The lowest band of a two-dimensional electron in a reversing magnetic field

H = −∂²/∂x² + (−i∂/∂y − A(x))² acts in the continuum plane. The field B = A′ is 2 for x < 0, −1 for 0 < x < 1.5, 2 for 1.5 < x < 2 and 1 for x > 2, and A(0) = 0. Enclose E, the bottom of the spectrum.

Bounds are rounded outwards (lower ones down, upper ones up), and the least values of G and the parabolas' minima are rounded down. Gaps come from the printed numbers.

Here A = 2x, −x, 2x − 4.5 and x − 2.5 in turn. For ψ = e^(iky)f(x), the potential for f is (A − k)², with lowest level E(k). The commutator of the two velocities gives H ≥ B ≥ −1. Keeping some kinetic energy, H ≥ −0.84∂²/∂x² + 0.4B, a potential with steps 0.8, −0.4, 0.8 and 0.4 whose spectrum starts above 0.259.

From above, take f = 21 + 8x − 4x² on −1.5 < x < 3.5, and 0 elsewhere.
x | ∫f² | ∫f′² | ∫Af² | ∫A²f²
−1.5 to 0 | 1359/5 | 312 | −4563/20 | 10287/35
0 to 1.5 | 4329/5 | 24 | −27027/40 | 95337/140
1.5 to 2 | 3859/15 | 56/3 | −3155/12 | 6088/21
2 to 3.5 | 1359/5 | 312 | −873/40 | 7659/280
The best k is ⟨A⟩ ≈ −0.71314, with energy 0.4000 + 0.7753 − 0.5086, so E ≤ 0.667.

At k = −0.7, for any continuous F, expanding ∫(f′ + Ff)² ≥ 0 bounds E(k) by the least of G = F′ − F² + (A + 0.7)².
x | F | G | least
below −0.5 | −0.2 + 1.4x | 1.85 + 3.36x + 2.04x² | 0.466
−0.5 to −0.25 | −0.3 + 1.2x | 1.6 + 3.52x + 2.56x² | 0.480
−0.25 to 0 | −0.4 + 0.8x | 1.13 + 3.44x + 3.36x² | 0.480
0 to 0.25 | −0.4 + 0.36x | 0.69 − 1.112x + 0.8704x² | 0.466
0.25 to 0.5 | −0.43 + 0.48x | 0.7851 − 0.9872x + 0.7696x² | 0.483
0.5 to 0.75 | −0.43 + 0.48x | 0.7851 − 0.9872x + 0.7696x² | 0.468
0.75 to 1 | −0.43 + 0.48x | 0.7851 − 0.9872x + 0.7696x² | 0.477
1 to 1.25 | −0.35 + 0.4x | 0.7675 − 1.12x + 0.84x² | 0.487
1.25 to 1.5 | −0.1 + 0.2x | 0.68 − 1.36x + 0.96x² | 0.480
1.5 to 1.75 | −0.52 + 0.48x | 14.6496 − 14.7008x + 3.7696x² | 0.467
1.75 to 2 | −0.87 + 0.68x | 14.3631 − 14.0168x + 3.5376x² | 0.478
2 to 2.25 | −0.95 + 0.72x | 3.0575 − 2.232x + 0.4816x² | 0.473
2.25 to 2.5 | −0.95 + 0.72x | 3.0575 − 2.232x + 0.4816x² | 0.471
above 2.5 | −1.4 + 0.9x | 2.18 − 1.08x + 0.19x² | 0.645
So E(−0.7) ≥ 0.466, against an uncertified estimate of 0.584.

Outside −5.5 ≤ k ≤ 4, |A − k| ≥ 4 for 0 ≤ x ≤ 2. Any zero of A − k then has 2.5 magnetic lengths of uniform field on each side. Cut out with Neumann ends, that oscillator starts above 0.98|B|, and the potential is higher everywhere else, so E(k) ≥ 0.98. In between, E(k) − k² is a minimum of functions linear in k, so it's concave and lies above its chords. Fine step potentials bound E(k) at each node:
k | E(k) ≥ | parabola below E back to the last node (rounded) | its minimum
−5.5 | 1.999 | – | –
−4.2 | 1.999 | k² + 9.7000k + 25.0990 | 1.576 at −4.85
−3 | 1.993 | k² + 7.1950k + 14.5780 | 1.635 at −3.60
−1.7 | 1.319 | k² + 4.1815k + 5.5376 | 1.166 at −2.09
−1 | 0.644 | k² + 1.7357k + 1.3797 | 0.644 at −1
−0.7 | 0.583 | k² + 1.4967k + 1.1407 | 0.580 at −0.75
−0.6 | 0.594 | k² + 1.4100k + 1.0800 | 0.583 at −0.7
−0.1 | 0.828 | k² + 1.1680k + 0.9348 | 0.593 at −0.58
1 | 1.008 | k² − 0.7364k + 0.7444 | 0.608 at 0.37
1.8 | 1.000 | k² − 2.8100k + 2.8180 | 0.843 at 1.41
2.5 | 0.999 | k² − 4.30143k + 5.50257 | 0.876 at 2.15
3.3 | 0.999 | k² − 5.8000k + 9.2490 | 0.839 at 2.90
4 | 0.999 | k² − 7.3000k + 14.1990 | 0.876 at 3.65
The weakest stretch, −1 to −0.7, gives E ≥ 0.580.

Finite elements at k = −0.72 give E ≤ 0.583483. Adding nodes where the bound is weakest, with each E(k) bounded to five places:
nodes | weakest k | lower | gap/max abs(B) | seconds
2 | −0.70 | −22 | 11 | 0.9
4 | −3.10 | −3.8 | 2.2 | 1
7 | −1.66 | 0.20 | 0.19 | 2
11 | −0.65 | 0.523 | 0.030 | 4
15 | −0.72 | 0.583385 | 4.9e-5 | 5
With 15 nodes, the parabolas stay above the unrounded upper bound outside [−0.76, −0.7], so any minimizing k lies there.

At k = −0.72, ⟨x⟩ ≈ 0.98, ⟨(A − k)²⟩ ≈ 0.275 and E″ ≈ 1.5, and the regions hold 0.1535, 0.5507, 0.1507 and 0.1451 of the state (uncertified). The band dips at least 0.416 below the bulk Landau level 1.